Is there a gap in a chain of 4 species with biased exchange?

Each site of an infinite chain has the states |0⟩, |1⟩, |2⟩, |3⟩, and H = Σhᵢ, where hᵢ acts on 2 consecutive sites as 3P₁ + 2P₂ + 2P₃ + P₄ + 3P₅ + 3P₆ + P₇, with orthogonal projectors on
P₁: 2|01⟩ − 3|10⟩
P₂: |02⟩ − 3|20⟩
P₃: |03⟩ − 4|30⟩
P₄: |12⟩ − 2|21⟩
P₅: |13⟩ − 2|31⟩
P₆: |23⟩ − 2|32⟩
P₇: the span of |11⟩, |33⟩
Bound Δ, the infimum of the positive spectrum over all finite defects and domain walls between zero-energy states.

All bounds are rounded outwards (lower ones down, upper ones up). The percentage width comes from the printed bounds, as does the percentage after “at least”, which is rounded down.

The moves conserve the counts N(1), N(2) and N(3). Up to period 3, the repeating patterns on which no term acts are 0 and 2.

Upper bounds. H maps a finite defect in such patterns only to other shapes and positions of it, and any positive level among these is at least Δ (z is the Bloch phase per step, tried at ±1). A search of hundreds of defects for low levels gave these examples:
- …000 2 000… only hops, in steps of 1. On it 5H = 10 − 3z − 3z⁻¹. At z = 1 this is 4/5.
- …000 1 000… only hops, in steps of 1. On it 13H = 39 − 18z − 18z⁻¹. At z = 1 this is 3/13.
- …222 1 222… only hops, in steps of 1. On it 5H = 5 − 2z − 2z⁻¹. At z = 1 this is 1/5.

On 3 sites, h₁+h₂ splits the strings on which it acts into connected classes. Those with the lowest nonzero levels are:
011 101 110: [[25,−18,0], [−18,39,−18], [0,−18,40]]/13, characteristic polynomial 169x³ − 1352x² + 2887x − 1380, eigenvalues 0.671, 2.54, 4.79
012 021 102 120 201 210: [[73,−26,−90,0,0,0], [−26,65,0,0,−39,0], [−90,0,148,−39,0,0], [0,0,−39,130,0,−26], [0,−39,0,0,177,−90], [0,0,0,−26,−90,187]]/65, eigenvalues 0, 0.800, 1.45, 2.09, 3.38, …
033 303 330: [[19,−8,0], [−8,34,−8], [0,−8,49]]/17, characteristic polynomial (x − 2)(289x² − 1156x + 803), eigenvalues (34 − √353)/17, 2, (34 + √353)/17
112 121 211: [[6,−2,0], [−2,5,−2], [0,−2,9]]/5, eigenvalues 3/5, 7/5, 2
113 131 311 (and 2 more with this spectrum): [[8,−6,0], [−6,15,−6], [0,−6,17]]/5, characteristic polynomial 25x³ − 200x² + 439x − 228, eigenvalues 0.754, 2.61, 4.64
122 212 221: [[1,−2,0], [−2,5,−2], [0,−2,4]]/5, eigenvalues 0, 3/5, 7/5
123 132 213 231 312 321: [[4,−6,−2,0,0,0], [−6,15,0,0,−6,0], [−2,0,7,−6,0,0], [0,0,−6,15,0,−6], [0,−6,0,0,13,−2], [0,0,0,−6,−2,16]]/5, characteristic polynomial x(5x − 9)(5x − 21)(25x³ − 200x² + 439x − 228), eigenvalues 0, 0.754, 9/5, 2.61, 21/5, …

A short certificate, checked exactly, is M = {h₁,h₂} + ΣᵢΣ_P aᵢ(P) g(P) Pᵢ ≥ 0, where h = Σg(P) P:
projector | g | a₁, a₂ | g − Σa
P₁ | 3 | 1.6, 1.22 | 0.18
P₂, P₃ | 2 | 1, 0.82 | 0.18
P₄, P₇ | 1 | 0.35, 0.47 | 0.18
P₅ | 3 | 1.2, 1.62 | 0.18
P₆ | 3 | 1.4, 1.42 | 0.18
The anticommutators have total weight 1 at distance 1, as in H², and farther terms commute and have products ≥ 0. So the translates of M add up to at most H² − 0.18H, and Δ ≥ 0.18.

Lower bounds. Let εₘ be the least nonzero level of m consecutive terms with open ends. Terms more than 1 apart commute, so their products are ≥ 0, and ‖h‖ ≤ 3. Squaring the block and adding its translates, as Knabe did, then gives Δ ≥ (mεₘ − 3)/(m − 1), which no length below makes positive. More flexibly, a semidefinite program makes Σᵢⱼhᵢhⱼ/(m − |i − j|) − γΣhᵢ/m + Y⊗1 − 1⊗Y ≥ 0 on the block, where Y acts on the excited states of m − 1 terms, within each class of strings that they connect. Over all translates Y cancels and only distant products are missing, so H² ≥ γH and Δ ≥ γ.
m | largest matrix | εₘ ≥ | in the class of | unknowns in Y | γ | seconds
2 | 6 | 3/5 | 112 | 8 | 0.1937 | 0.06
3 | 24 | 0.4343 | 1122 | 116 | 0.199999 | 0.2
4 | 60 | 0.3527 | 11222 | – | not run | 0.05
5 | 180 | 0.3071 | 112222 | – | not run | 0.3

What mattered at m = 3. Each version of that inequality is limited by a worst block state (uncertified), whose products at distance 0, 1, … add up to about the best γ, in units of its energy. With Y = 0 it has 18, 43, 39% of its energy on successive terms, whereas Y forces equal shares.
version | % of its energy in the leading parts of h | products by distance | γ
Y = 0 | P₇: 65, P₁: 35 | 1.6928, −1.6813, 0.0015 | 0.0130
no products beyond distance 1 | P₄: 73, P₇: 15, P₁: 12, the rest: <1 | 1.235, −1.036 | 0.19909
full | P₄: 100 | 1.000, −0.800, ≈0 | 0.199999

So 0.199999 ≤ Δ ≤ 1/5, a width of under 0.001% of the upper bound. The level ε₅ exceeds Δ by at least 53%.